The third gap of the optical superlattice −2.5 cos 2x − 2.5 cos 4x

An atom on the infinite line has H = −d²/dx² + V with V = −2.5 cos 2x − 2.5 cos 4x, of period π, in recoil units. Bound the gap between bands 3 and 4.

Bounds are rounded outwards (lower ones down, upper ones up). Percentages, and bounds on the gap for this V, come from the printed numbers.

V is even, so by Floquet theory gap n lies between the levels aₙ and bₙ that grow out of cos nx and sin nx. Here they are a₃ and b₃, of antiperiod π. Adding the amplitudes gives V ≥ v = −5.

a₃ is the second level among cos x, cos 3x, cos 5x, …, where
V cos x = −1.25 cos x − 2.5 cos 3x − 1.25 cos 5x
V cos 3x = −2.5 cos x − 1.25 cos 5x − 1.25 cos 7x
V cos 5x = −1.25 cos x − 1.25 cos 3x − 1.25 cos 7x − 1.25 cos 9x
Twice the mean of f(H − E)g, for f and g up to cos 5x, is the matrix

  [−0.25 − E, −2.5, −1.25]
  [−2.5, 9 − E, −1.25]
  [−1.25, −1.25, 25 − E]

At E = 9.581 its pivots in Gaussian elimination (exact in sign) are −9.83, 0.0547 and −0.293. As two are negative, min–max gives a₃ < 9.581. On the omitted waves H − E ≥ q² + v − E, where q ≥ 7 is the wave number. So the Schur complement is at least the matrix minus Σ uuᵀ/(q² + v − E), with u each wave's column of couplings. For the lower bound take E = 9.532:

omitted | u | denominator
cos 7x | (0, −1.25, −1.25) | 49 − 5 − 9.532 = 34.468
cos 9x | (0, 0, −1.25) | 81 − 5 − 9.532 = 66.468

The entries that change are
(2, 2): −0.532 − 1.5625/34.468 ≈ −0.5773319
(2, 3): −1.25 − 1.5625/34.468 ≈ −1.2953319
(3, 3): 15.468 − 1.5625/34.468 − 1.5625/66.468 ≈ 15.3991605

The pivots become −9.78, 0.0616 and 0.0984. As only one is negative, a₃ ≥ 9.532.

b₃ is the second level among sin x, sin 3x, sin 5x, …, where
V sin x = 1.25 sin x − 1.25 sin 5x
V sin 3x = −1.25 sin 5x − 1.25 sin 7x
V sin 5x = −1.25 sin x − 1.25 sin 3x − 1.25 sin 7x − 1.25 sin 9x
Up to sin 5x the matrix is

  [2.25 − E, 0, −1.25]
  [0, 9 − E, −1.25]
  [−1.25, −1.25, 25 − E]

At E = 8.905 its pivots are −6.66, 0.0950 and −0.118. As two are negative, b₃ < 8.905. For the lower bound take E = 8.852:

omitted | u | denominator
sin 7x | (0, −1.25, −1.25) | 49 − 5 − 8.852 = 35.148
sin 9x | (0, 0, −1.25) | 81 − 5 − 8.852 = 67.148

The entries that change are
(2, 2): 0.148 − 1.5625/35.148 ≈ 0.103545
(2, 3): −1.25 − 1.5625/35.148 ≈ −1.294455
(3, 3): 16.148 − 1.5625/35.148 − 1.5625/67.148 ≈ 16.080276

The pivots become −6.60, 0.104 and 0.134. As only one is negative, b₃ ≥ 8.852.

So 0.627 ≤ a₃ − b₃ ≤ 0.729. With other numbers of waves in each sector:

waves | b₃ | a₃ | uncertainty/gap | time
2 | [8.81, 9.01] | [9.51, 9.64] | 49% | 2 ms
3 | [8.852, 8.905] | [9.532, 9.581] | 15% | 2 ms
4 | [8.85908, 8.85939] | [9.53826, 9.53849] | 0.080% | 2 ms
5 | [8.859098, 8.859118] | [9.538277, 9.538295] | 0.0056% | 2 ms
6 | [8.85909977, 8.85909983] | [9.53827777, 9.53827783] | 1.8×10⁻⁵% | 2 ms

The gap therefore lies in [0.67917794, 0.67917806].

Perturbatively, a₃ − b₃ is about twice the amplitude for scattering from wave number −3 to 3. Keeping only forward steps:
−3 → −1 → 1 → 3: (−1.25)×(−1.25)×(−1.25)/(8×8) ≈ −0.03052
−3 → −1 → 3: (−1.25)×(−1.25)/8 ≈ 0.1953
−3 → 1 → 3: (−1.25)×(−1.25)/8 ≈ 0.1953
Twice their sum is about 0.720, which is 1.06 times the true value.

Changing one amplitude:

amplitude of cos 4x | a₃ − b₃
2.5 | [−0.764, −0.763]
0 | [−0.0592, −0.0591]
−1.25 | [0.318, 0.319]
−2.5 | [0.679, 0.680]
−5 | [1.28, 1.29]
−7.5 | [1.74, 1.75]

The change of sign proves that gap 3 closes for some amplitude between −1.25 and 0.